Casimir bounds for a Heisenberg magnet on a tree of eleven sites

Site i has spin sᵢ and spin vector Sᵢ (ħ = 1). Enclose the lowest eigenvalue E₀ of
  (a) H = S₁·S₂ + S₂·S₃ + S₃·S₄ + S₄·S₅ + S₅·S₆ + S₅·S₇ + S₆·S₈ + S₇·S₉ + S₇·S₁₀ + S₈·S₁₁, with all spins 1/2
  (b) H = 2S₁·S₂ + 4S₂·S₃ + S₃·S₄ + 2S₄·S₅ + 2S₅·S₆ + 2S₅·S₇ + 2S₆·S₈ + 2S₇·S₉ + 2S₇·S₁₀ + S₈·S₁₁, with spin 1/2 on sites 1, 2, 3, 4, 6, 9 and 10; 5/2 on sites 5, 7, 8 and 11
  (c) H = S₁·S₂ + 2S₂·S₃ + 2S₃·S₄ + S₄·S₅ + S₅·S₆ + 3S₅·S₇ + 3S₆·S₈ + S₇·S₉ + 3S₇·S₁₀ + S₈·S₁₁, with spin 2 on sites 1, 3, 9 and 10; 1 on sites 2, 6, 8 and 11; 3/2 on sites 4, 5 and 7

Bounds are rounded outwards (lower ones down, upper ones up). Percentages come from the rounded numbers as printed.

(a) Giving each term its own lowest eigenvalue, E₀ ≥ −15/2. Larger blocks can do better, and the addition of angular momenta solves some of them.

If the spins of two groups of sites add up to p ≥ q, the scalar product of their spin vectors is at least −q(p + 1). Allowing stars (a site with some of its neighbours), write H as the sum of the left sides in
  S₁·S₂ ≥ −(1/2)·(3/2) = −3/4
  S₃·(S₂ + S₄) ≥ −(1/2)·2 = −1
  S₅·(S₄ + S₆) ≥ −1
  S₇·(S₅ + S₉ + S₁₀) ≥ −(1/2)·(5/2) = −5/4
  S₈·(S₆ + S₁₁) ≥ −1
So E₀ ≥ −5.

For an upper bound, take the state with
  S₉ + S₁₀ (spin 1) and S₇ coupled to spin 1/2 up, with scalar product −1 and ⟨S₇ᶻ⟩ = −1/6, ⟨S₉ᶻ⟩ = ⟨S₁₀ᶻ⟩ = 1/3
  the singlets S₁·S₂ = S₃·S₄ = S₅·S₆ = S₈·S₁₁ = −3/4
In a group of sites at its largest spin p, Sᵢ acts as sᵢ/p times the group's spin, and an inner bond gives sᵢsⱼ. The moments follow from a rule: if spins p and q are coupled to total spin S with Sᶻ = S, the first has the mean z component [S(S+1) + p(p+1) − q(q+1)]/(2S + 2). A bond between separate factors of the state gives ⟨Sᵢᶻ⟩⟨Sⱼᶻ⟩. This gives ⟨H⟩ = −3/4 − 3/4 − 3/4 − 1/2 − 1/2 − 3/4 = −4.

Hence −5 ≤ E₀ ≤ −4, a gap of 25% of the trial energy's depth below the spectrum's mean (at 0). Numerically (uncertified) E₀ ≈ −4.4829, so the lower bound has 52% of the slack.

(b) Term by term, E₀ ≥ −49.

Allowing stars, write H as the sum of the left sides in
  S₂·S₃ ≥ −3/4
  S₄·S₅ ≥ −(1/2)·(7/2) = −7/4
  2S₂·(S₁ + S₃) ≥ −2·(1/2)·2 = −2
  S₃·(S₂ + S₄) ≥ −1
  S₅·(S₄ + S₆) ≥ −1·(7/2) = −7/2
  S₆·(S₅ + S₈) ≥ −(1/2)·6 = −3
  2S₇·(S₅ + S₉ + S₁₀) ≥ −2·(5/2)·(9/2) = −45/2
  S₈·(S₆ + S₁₁) ≥ −(5/2)·4 = −10
The shared terms add up: 1 + 2 + 1 = 4 for S₂·S₃; 1 + 1 = 2 for S₄·S₅, S₅·S₆, S₆·S₈. So E₀ ≥ −89/2 = −44.5.

For an upper bound, take the state with
  S₁ + S₃ (spin 1) and S₂ coupled to spin 1/2 up, with scalar product −1 and ⟨S₁ᶻ⟩ = ⟨S₃ᶻ⟩ = 1/3, ⟨S₂ᶻ⟩ = −1/6
  S₅ + S₉ + S₁₀ (spin 7/2) and S₄ + S₇ (spin 3) coupled to spin 1/2 up, with scalar product −27/2 and ⟨S₄ᶻ⟩ = −1/6, ⟨S₅ᶻ⟩ = 15/14, ⟨S₇ᶻ⟩ = −5/6, ⟨S₉ᶻ⟩ = ⟨S₁₀ᶻ⟩ = 3/14
  S₆ + S₁₁ (spin 3) and S₈ coupled to spin 1/2 down, with scalar product −10 and ⟨S₆ᶻ⟩ = −2/9, ⟨S₈ᶻ⟩ = 5/6, ⟨S₁₁ᶻ⟩ = −10/9
This gives ⟨H⟩ = 2·(−1/2) + 4·(−1/2) + (1/3)·(−1/6) + 2·(−45/28) + 2·(15/14)·(−2/9) + 2·(−225/28) + 2·(−5/3) + 2·(−45/28) + 2·(−45/28) − 25/3 = −5155/126 ≤ −40.9126.

Hence −44.5 ≤ E₀ ≤ −40.9126, a gap of 8.8% of the trial energy's depth below the spectrum's mean (at 0).

(c) Term by term, E₀ ≥ −123/2.

Allowing stars, write H as the sum of the left sides in
  S₆·S₈ ≥ −1·2 = −2
  S₂·(S₁ + S₃) ≥ −1·5 = −5
  S₃·(S₂ + S₄) ≥ −2·(7/2) = −7
  S₄·(S₃ + S₅) ≥ −(3/2)·(9/2) = −27/4
  S₆·(S₅ + S₈) ≥ −7/2
  2S₇·(S₅ + S₁₀) ≥ −2·(3/2)·(9/2) = −27/2
  S₇·(S₅ + S₉ + S₁₀) ≥ −(3/2)·(13/2) = −39/4
  S₈·(S₆ + S₁₁) ≥ −1·3 = −3
Here 1 + 1 + 1 = 3 for S₆·S₈; 1 + 1 = 2 for S₂·S₃, S₃·S₄; 2 + 1 = 3 for S₅·S₇, S₇·S₁₀. So E₀ ≥ −101/2 = −50.5.

For an upper bound, take the state with
  S₂ + S₄ (spin 5/2) and S₁ + S₃ (spin 4) coupled to spin 3/2 up, with scalar product −25/2 and ⟨S₁ᶻ⟩ = ⟨S₃ᶻ⟩ = 3/2, ⟨S₂ᶻ⟩ = −3/5, ⟨S₄ᶻ⟩ = −9/10
  S₅ + S₉ + S₁₀ (spin 11/2) and S₇ coupled to spin 4 up, with scalar product −39/4 and ⟨S₅ᶻ⟩ = 78/55, ⟨S₇ᶻ⟩ = −6/5, ⟨S₉ᶻ⟩ = ⟨S₁₀ᶻ⟩ = 104/55
  S₆ + S₁₁ (spin 2) and S₈ coupled to spin 1 down, with scalar product −3 and ⟨S₆ᶻ⟩ = ⟨S₁₁ᶻ⟩ = −3/4, ⟨S₈ᶻ⟩ = 1/2
This gives ⟨H⟩ = −5/2 + 2·(−5/2) + 2·(−15/4) + (−9/10)·(78/55) + (78/55)·(−3/4) + 3·(−117/44) + 3·(−3/2) − 39/11 + 3·(−39/11) − 3/2 ≤ −45.4990.

Hence −50.5 ≤ E₀ ≤ −45.4990, a gap of 11% of the trial energy's depth below the spectrum's mean (at 0).